Random isotopes in a harmonic face-centred cubic lattice: the zero-point energy

Atoms of mass 1 on an infinite face-centred cubic lattice move in three dimensions. A spring along the unit vector d costs ½K(d·(x_i − x_j))², with K = 1 to first neighbours (6 springs per atom). Independently, with probability 1/5, each atom has its mass multiplied by 1/4.
Bound the quantum ground-state energy per atom, e, with ħ = 1.

Bounds and ranges, including those in percent, are rounded outwards (lower ends down, upper ends up). Gaps and other percentages come from the printed bounds.

Let ξ = 1 or 4 be the factor on an atom's inverse mass, so that ξ_k = ⟨ξᵏ⟩ = 1.6, 4, 13.6, 52, 205.6. With D the force-constant matrix in mass-weighted coordinates, e = ½ tr √D per atom. This is 2.89205 to 2.89263 if every ξ = 1, and 5.78410 to 5.78526 if every ξ = 4. It is jointly concave in the ξ's and, as a trace norm, jointly convex in their square roots. By Jensen's inequality, the uniform crystal with ξ = 1.6 gives e ≤ 3.6590, and that with ξ = 1.44 = ⟨√ξ⟩² gives e ≥ 3.4704. The latter is also the energy of two pure domains, up to rounding.

At most μ₀ = 3 modes per atom can have ω > 0. The moments μ_k = tr Dᵏ per atom are sums over closed walks on the atoms. Staying has the matrix weight Σ K ddᵀ/m, and stepping along a spring −K ddᵀ/m. Using one atom j times brings a factor ξ_j:
μ₁ = 12ξ₁ = 19.2
μ₂ = 48ξ₂ + 12ξ₁² = 222.72
μ₃ = 192ξ₃ + 144ξ₁ξ₂ + 6ξ₁³ = 3557.376
μ₄ = 768ξ₄ + 768ξ₁ξ₃ + 396ξ₂² + 168ξ₁²ξ₂ + 9ξ₁⁴ = 64762.9824
μ₅ = 3072ξ₅ + 3840ξ₁ξ₄ + 4080ξ₂ξ₃ + 1200ξ₁²ξ₃ + 1230ξ₁ξ₂² + 240ξ₁³ξ₂ − 15ξ₁⁵ = 1250085.2736

Now 2e sums ω over the modes, and μ_k sums ω²ᵏ. By Hölder's inequality, e ≤ ½√(μ₀μ₁) ≤ 3.7948 and e ≥ ½√(μ₁³/μ₂) ≥ 2.8186. Polynomials that are nonnegative for ω ≥ 0 and have no odd power beyond ω, summed over the modes, do better:
(ω − 2)²(ω − 4)²(ω² + 12ω + 44) = ω⁶ − 48ω⁴ + 1200ω² − 3456ω + 2816 ≥ 0, so 6912e ≤ 2816μ₀ + 1200μ₁ − 48μ₂ + μ₃, or e ≤ 3.5236.
ω(ω − 3)²(ω − 4)²(61ω³ + 854ω² + 4309ω + 8232) = 61ω⁸ − 3194ω⁶ + 64621ω⁴ − 762480ω² + 1185408ω ≥ 0, so 2370816e ≥ 762480μ₁ − 64621μ₂ + 3194μ₃ − 61μ₄, or e ≥ 3.2305.

Such polynomials with n double roots need the moments up to μ_2n, and the best roots are Gauss nodes. The moments are exact, from an expansion in the fluctuations of ξ with the listed number of terms.
n | μ_2n/μ_(2n−1) | terms | e ≥ | e ≤ | gap/upper bound | seconds from n − 1 to n
2 | 18.2 | 3756 | 3.327 | 3.520 | 5.5% | 0.01
3 | 20.0 | 48852 | 3.415 | 3.493 | 2.2% | 0.2
4 | 20.9 | 590484 | 3.4504 | 3.4830 | 0.94% | 3
The moments haven't caught up with the lower bound from uniform crystals, and 3.4704 ≤ e ≤ 3.4830.

The random mixture lies at most 0.37% above two pure domains. At other probabilities, with n = 3 or the domains for the lower bound:
probability | μ₁ | μ₂ | e ≥ | e ≤ | excess over domains
0.1 | 15.6 | 140.28 | 3.1812 (domains) | 3.1980 | at most 0.53%
0.25 | 21 | 264.75 | 3.6150 (domains) | 3.6389 | at most 0.66%
0.5 | 30 | 483 | 4.3380 (domains) | 4.3628 | at most 0.57%
0.75 | 39 | 714.75 | 5.0610 (domains) | 5.0816 | at most 0.41%
0.9 | 44.4 | 860.28 | 5.4948 (domains) | 5.5094 | at most 0.27%